Lower bounds from smaller clusters, for a biexciton with hole masses 2 and 1 and electron masses 5 and 1.5

Four point charges move in continuous three-dimensional space, with H = Σ pᵢ²/2mᵢ + Σᵢ<ⱼ qᵢqⱼ/rᵢⱼ and ħ = 1. Particles 1 to 4 have charges −1, +1, −1, +1 and masses 5, 2, 1.5, 1. E is the bottom of the spectrum, at zero total momentum. Labels such as 12 name groups of particles. Bound E by splitting H.

Bounds are rounded outwards (lower ones down, upper ones up), with the hydrogen molecules' inverse masses rounded down. Gaps, and percentages of them, come from the printed numbers.

If H is split into pieces, E is at least the sum of their ground energies. An attraction −g/r with kinetic energy νk²/2, where the momentum k is conjugate to the separation, has the ground energy −g²/(2ν). An isolated pair has ν = 1/mᵢ + 1/mⱼ:
attracting pairs | g | ν | energy alone
12 | 1 | 0.7 | −5/7
14 | 1 | 1.2 | −5/12
23 | 1 | 7/6 | −3/7
34 | 1 | 5/3 | −0.3

Drop the repulsions (13, 24) and divide each particle's kinetic energy equally among its attractions. Rounded down, the pairs get ν₁₂ = 0.35; ν₁₄ = 0.6; ν₂₃ = 7/12; ν₃₄ = 5/6, so E ≥ −½[1/0.35 + 1/0.6 + 1/(7/12) + 1/(5/6)] ≥ −3.7191. Better, particle 1 gives 0.74 to 12 and 0.26 to 14; 2 gives 0.89 to 12 and 0.11 to 23; 3 gives 0.8 to 23 and 0.2 to 34; 4 gives 0.54 to 14 and 0.46 to 34. Then ν₁₂ = 0.593; ν₁₄ = 0.592; ν₂₃ = 0.5883; ν₃₄ = 0.5933, and E ≥ −½[1/0.593 + 1/0.592 + 1/0.5883 + 1/0.5933] ≥ −3.3805.

At zero total momentum p₁ can be eliminated, and any combination Σcₙpₙ with cⱼ − cᵢ = 1 (and c₁ = 0) is conjugate to the separation of i and j. A semidefinite program picks
k₁₂ = p₂ + 0.48p₃ + 0.27p₄, ν₁₂ = 0.609
k₁₄ = 0.14p₂ + 0.3p₃ + p₄, ν₁₄ = 0.852
k₂₃ = −0.28p₂ + 0.72p₃ + 0.18p₄, ν₂₃ = 0.827
k₃₄ = −0.08p₂ − 0.47p₃ + 0.53p₄, ν₃₄ = 0.977
To three decimals, Σνk² is 0.697p₂² + 0.862p₃² + 1.198p₄² + 0.396p₂·p₃ + 0.401p₂·p₄ + 0.397p₃·p₄, and twice the kinetic energy is 0.7p₂² + 0.867p₃² + 1.2p₄² + 0.4p₂·p₃ + 0.4p₂·p₄ + 0.4p₃·p₄. Unrounded, the latter minus the former is positive semidefinite. So E ≥ −½[1/0.609 + 1/0.852 + 1/0.827 + 1/0.977] ≥ −2.5243.

A triple can also keep part of a repulsion. Each takes a positive part of the kinetic form, which fixes its three ν (rounded here, with their shares of the isolated values; the rest of each is spent in triples that lack that pair). Its energy is at least inf (hφ)/φ for its Hamiltonian h and any φ > 0 (Barta). Here log φ is a polynomial of 255 terms in compactified distances, and Bernstein expansions verify the infimum. With optimized shares:
124: potential −0.49/r₁₂ − 0.67/r₁₄ + 0.63/r₂₄, with ν₁₂ = 0.3282 (47%), ν₁₄ = 0.5934 (49%), ν₂₄ = 0.3060 (20%). Its pair 14 alone would have −0.3782, and the triple is above −0.38248.
123: potential −0.51/r₁₂ − 0.69/r₂₃ + 0.69/r₁₃, with ν₁₂ = 0.3679 (53%), ν₂₃ = 0.6515 (56%), ν₁₃ = 0.1012 (12%). Its pair 23 alone would have −0.3654, and the triple is above −0.36825.
234: potential −0.31/r₂₃ − 0.51/r₃₄ + 0.37/r₂₄, with ν₂₃ = 0.4266 (37%), ν₃₄ = 0.7478 (45%), ν₂₄ = 0.0718 (4.8%). Its pair 34 alone would have −0.1739, and the triple is above −0.17494.
134: potential −0.33/r₁₄ − 0.49/r₃₄ + 0.31/r₁₃, with ν₁₄ = 0.5215 (43%), ν₃₄ = 0.7770 (47%), ν₁₃ = 0.0516 (6.0%). Its pair 34 alone would have −0.1545, and the triple is above −0.18014.
So E ≥ −0.38248 − 0.36825 − 0.17494 − 0.18014 ≥ −1.1059.

Alternatively, keep all six forces. At each distance R of its nuclei, a hydrogen molecule's electrons lie above the clamped curve W(R), which includes 1/R and is bounded below separately. Let −ε(s) be the resulting lower bound on the nuclear motion sk²/2 + W, so that ε(0) = 1.1746. Reversing all charges, let 2 and 4 play the molecule's electrons, with an inverse mass of at least a = 0.5, and keep only the relative motion of 1 and 3, whose inverse masses, rounded down, add up to ν = 0.8666. Scaling gives s = ν/a ≥ 1.7, and E ≥ −ε/a = −1.0118/0.5 ≥ −2.0236. Better, give a share θ of the whole potential to this molecule, with a = 0.5, and the rest to a second, of opposite charges, in which 1 and 3 play the electrons, with inverse mass b = 0.2. What is left lets the nuclei vibrate with s = (0.8666 − 2b)/a ≥ 0.93 and (1.5 − 2a)/b ≥ 2.5. So E ≥ −1.0118θ²/a − 1.0118(1 − θ)²/b, whose maximum, near θ = 0.714, is at least −1.4455. The value ε = 1.0118 isn't set by the well, but is all that is proved about W beyond R = 170.

From above, the separately calculated fragments 12 + 34 give E ≤ −1.0142, which 200 correlated Gaussians don't improve. Relative to that energy:
pieces | E ≥ | gap | seconds
pairs, equal shares | −3.7191 | 267% | –
pairs, tuned shares | −3.3805 | 233% | –
pairs, mixed momenta | −2.5243 | 149% | 0.03
triples | −1.1059 | 9.0% | 100
one hydrogen molecule | −2.0236 | 99.5% | –
two hydrogen molecules | −1.4455 | 43% | –
Thus −1.1059 ≤ E ≤ −1.0142, from the row for triples. Triples close 94% of the gap that pairs leave.

The rest is uncertified. The triples' own trial energies add up to −1.0970, so up to about 9.7% of their gap comes from bounding them, and the rest from the splitting. With the repulsions dropped, the best triples would give about −2.44. The last column is the loss, relative to |E|, of the best splitting without that triple and its copies.
triple | loss without it
124 | 22%
123 | 30%
234 | 12%
134 | 12%